Bounds from closed walks for the attractive Hubbard model on a chain with four-rings and four sites per cell at n = 1

Spin-½ electrons move on an infinite one-dimensional lattice with sites A, B, C and D in each cell. Each cell's bonds, with the far end's cell offset in brackets, are of three types:
  α: A–B, A–C, with t = 1
  β: C–D(1), D–B(1), with t = 1
  γ: B–D, C–D, with t = 0.5
Coordination numbers are 2 for A, 3 for B and C, and 4 for D.

  H = −Σ_bonds t T_ij + Σ_sites U d_i,

with T_ij = Σ_σ (c†_iσ c_jσ + h.c.), n_i = n_i↑ + n_i↓ and d_i = n_i↑ n_i↓. Here U = −4. There is n = 1 electron per site, and e is the ground-state energy per site. What do closed walks prove about e and ⟨d⟩?

Bounds are rounded outwards (lower ones down, upper ones up). Gaps come from the printed bounds, as does the percentage after “at least”, which is rounded down.

The Langer–Mattis bound. The lattice is bipartite, with A and D on one side and B and C on the other, so averaging over particle–hole conjugation makes every ⟨n_iσ⟩ = ½. Then b_iσ = (2n_i,−σ − 1)c_iσ has {b, b†} = 1 and ⟨{c, b†}⟩ = 0, so c and b obey Pauli's principle as two orbitals would. Since d = (c†b + b†c)/4 + n_σ/2, H is quadratic in them apart from U/4 per site, and a level ε of the hopping matrix gives the block [[ε, −0.5], [−0.5, 0]] for each spin. Filling the negative levels gives
  e ≥ −1 − avg √(ε² + 1),
where avg is the mean over that matrix's spectrum. The Fermi sea in a staggered potential ±Δ, averaged over its sign, has ⟨d_i⟩ = ¼ + m_i², m_i being its staggered shift of ⟨n_i↑⟩. With |U|m² ≥ 2Δm − Δ²/|U|,
  e ≤ −1 + Δ²/4 − avg √(ε² + Δ²).

At wave number k the levels solve ε⁴ − (4.5 + 2 cos k)ε² + 2 − 2 cos 2k = 0. Let w count the walks of j steps to each site, weighted by the product of their t. Then Σw², averaged over the start, is M_2j = avg ε^2j.
  From A, by j:
    1: 1 on B, C. Σw² = 2.
    2: 2 on A; 1 on D(−1), D, D(1). Σw² = 7.
    3: 3.5 on B, C; 1.5 on C(−1), B(1); 1 on C(−2), B(2); 0.5 on B(−1), C(1). Σw² = 31.5.
    4: 7 on A; 6.5 on D; 5.5 on D(−1), D(1); 2 on A(−1), A(1); 1 on A(−2), D(−2), A(2), D(2). Σw² = 163.75.
    5: 15.75 on B, C; 11.25 on C(−1), B(1); 7 on C(−2), B(2); 5.75 on B(−1), C(1); 1.5 on B(−2), C(2); 1 on C(−3), B(3). Σw² = 919.875.
    6: 38.25 on D; 31.5 on A; 31.25 on D(−1), D(1); 17 on A(−1), A(1); 11 on D(−2), D(2); 8.5 on A(−2), A(2); 2 on D(−3), D(3); 1 on A(−3), A(3). Σw² = 5382.9375.
  From B (and likewise C), by j:
    1: 1 on D(−1), A; 0.5 on D. Σw² = 2.25.
    2: 2.25 on B; 1.25 on C; 1 on C(−2), C(−1); 0.5 on B(−1), B(1). Σw² = 9.125.
    3: 4 on D(−1); 3.5 on A; 3.25 on D; 1.5 on A(−1), D(1); 1 on A(−2), D(−2); 0.5 on A(1). Σw² = 45.5625.
    4: 9.125 on B; 6.75 on C(−1); 6.625 on C; 5.5 on C(−2); 4.5 on B(−1), B(1); 1.5 on B(−2), B(2); 1.25 on C(1); 1 on C(−3). Σw² = 250.53125.
    5: 20.25 on D(−1); 19.125 on D; 15.75 on A; 11.25 on A(−1); 11 on D(1); 9 on D(−2); 7 on A(−2); 5.75 on A(1); 2 on D(−3), D(2); 1.5 on A(2); 1 on A(−3). Σw² ≈ 1445.8.
  From D, by j:
    1: 1 on C(−1), B(1); 0.5 on B, C. Σw² = 2.5.
    2: 2.5 on D; 1 on A(−1), D(−1), A, A(1), D(1). Σw² = 11.25.
    3: 4 on C(−1), B(1); 3.25 on B, C; 1.5 on B(−1), C(1); 1 on C(−2), B(2). Σw² = 59.625.
    4: 11.25 on D; 7 on D(−1), D(1); 6.5 on A; 5.5 on A(−1), A(1); 2 on D(−2), D(2); 1 on A(−2), A(2). Σw² = 337.3125.
    5: 20.25 on C(−1), B(1); 19.125 on B, C; 11 on B(−1), C(1); 9 on C(−2), B(2); 2 on C(−3), B(−2), C(2), B(3). Σw² ≈ 1971.7.
    6: 59.625 on D; 43.75 on D(−1), D(1); 38.25 on A; 31.25 on A(−1), A(1); 18.5 on D(−2), D(2); 11 on A(−2), A(2); 3 on D(−3), D(3); 2 on A(−3), A(3). Σw² ≈ 11752.
Carried on to j = 6, this gives M_2 = (2 + 2 × 2.25 + 2.5)/4 = 2.25, M_4 = (7 + 2 × 9.125 + 11.25)/4 = 9.125, M_6 = (31.5 + 2 × 45.5625 + 59.625)/4 = 45.5625, M_8 = 250.53125, M_10 ≈ 1445.8 and M_12 ≈ 8567.4. Numbers marked ≈ are rounded from exact fractions, which the later steps use.

In x = ε², the square root has negative even derivatives and positive odd ones. So Gauss's quadrature overestimates its mean, and Radau's, with an extra node at x = 0, underestimates it.
  One Gauss node, at M_2: e ≥ −1 − √(2.25 + 1) ≥ −2.8028.
  One Radau node, at M_4/M_2 = 73/18 with weight M_2²/M_4 = 81/146, and Δ = 1.6: −1 + 0.64 − (65/146) × 1.6 − (81/146)√(73/18 + 2.56) gives e ≤ −2.4993.
More nodes are zeros of the orthogonal polynomials P_(j+1) = εP_j − a_j P_(j−1), with a_j = 2.25, 65/36, 1232/585, 30501/20020, ≈1.3680, ≈1.6997. Each sum is of weight × square root, and its bound is certified from unrounded values.
  Gauss, to M_6: 130x² − 801x + 616 = 0 at 0.90071 and 5.26083; 0.69054 × 1.37866 + 0.30946 × 2.50217 ≈ 1.72634, so e ≥ −2.7264.
  Radau, to M_8, Δ = 1.5: 616x² − 4734x + 6725 = 0 at 1.88094 and 5.80413; 0.25197 × 1.50000 + 0.53315 × 2.03247 + 0.21488 × 2.83798 ≈ 2.07139, so e ≤ −2.5088.
  Gauss, to M_10: 13556x³ − 122724x² + 262261x − 87876 = 0 at 0.41026, 2.62611 and 6.01673; 0.44105 × 1.18754 + 0.38164 × 1.90423 + 0.17731 × 2.64891 ≈ 1.72017, so e ≥ −2.7202.
  Radau, to M_12, Δ = 1.5: 29292x³ − 314972x² + 949323x − 733432 = 0 at 1.19126, 3.42532 and 6.13625; 0.18673 × 1.50000 + 0.42591 × 1.85506 + 0.23398 × 2.38229 + 0.15338 × 2.89590 ≈ 2.07176, so e ≤ −2.5092.
Walks of 16 steps give −2.7196 ≤ e ≤ −2.5092, and of 24 or 32 steps give −2.7195 ≤ e ≤ −2.5092, in <0.1 s. By Radau's rule the lower formula is at most −2.7194.

Anderson's bound instead spreads one cell of H − μN over equivalent terms of an operator h on the sites D0 A1 B1 C1 D1 D2, numbered from 1, and takes its lowest level over all particle numbers. Sites are named by position, so B1 is site B of cell 1. The best weights, at μ = −2, round to
  h = −2(T_23 + T_24)/2 − 2(T_13 + T_46)/2 − (T_35 + T_45)/2 − 4 d_2 − 8(d_3 + d_4)/2 − 4.15(d_1 + d_6)/2 + 0.15 d_5 + 2 n_2 + 4(n_3 + n_4)/2 + 2.07(n_1 + n_6)/2 − 0.07 n_5.
With 0, 1, 2, … electrons the lowest levels are about 0.00, −0.53, −1.86, −1.91, −3.022, −3.018, −3.020, −3.022, −3.018, −1.91, −1.86, −0.53, 0.00. The proved minimum gives e ≥ [−3.0220 − 2 × 4]/4 = −2.7555. A separate certificate, not shown, has less rounded coefficients, and its own minimum over all particle numbers gives −2.7550.
Below, U varies, and the best bounds' gap is relative to U/2 minus the upper bound.
U | Langer–Mattis | cluster | upper bound | gap
−1 | −1.6035 | −1.7184 | −1.5596 | 4.1%
−2 | −1.9442 | −2.0335 | −1.8232 | 15%
−4 | −2.7195 | −2.7550 | −2.5092 | 41%
−8 | −4.4698 | −4.4539 | −4.2735 | 66%
−16 | −8.2658 | −8.2397 | −8.1395 | 72%
The cluster is better at U = −8 and −16. At large |U| the two formulas tend to U/2 − 4.5/|U| and U/2 − 2.25/|U|.

At U = −4, a matrix-product state of bond dimension 100 improves the upper bound to −2.6007, so at least 43% of the gap between the two 32-step bounds lies on the upper side. Thus −2.7195 ≤ e ≤ −2.6007. The lower bound comes from walks of 32 steps, by a separate certificate that is not shown. Since e is concave in U with slope ⟨d⟩, the chord to U = −1 gives ⟨d⟩ ≥ (−1.6035 + 2.6007)/3 ≥ 0.332, and that to U = −8 gives ⟨d⟩ ≤ (−2.6007 + 4.4539)/4 ≤ 0.464. Uncertified, the lower formula's slope is 0.410, and the best trial state has 0.397.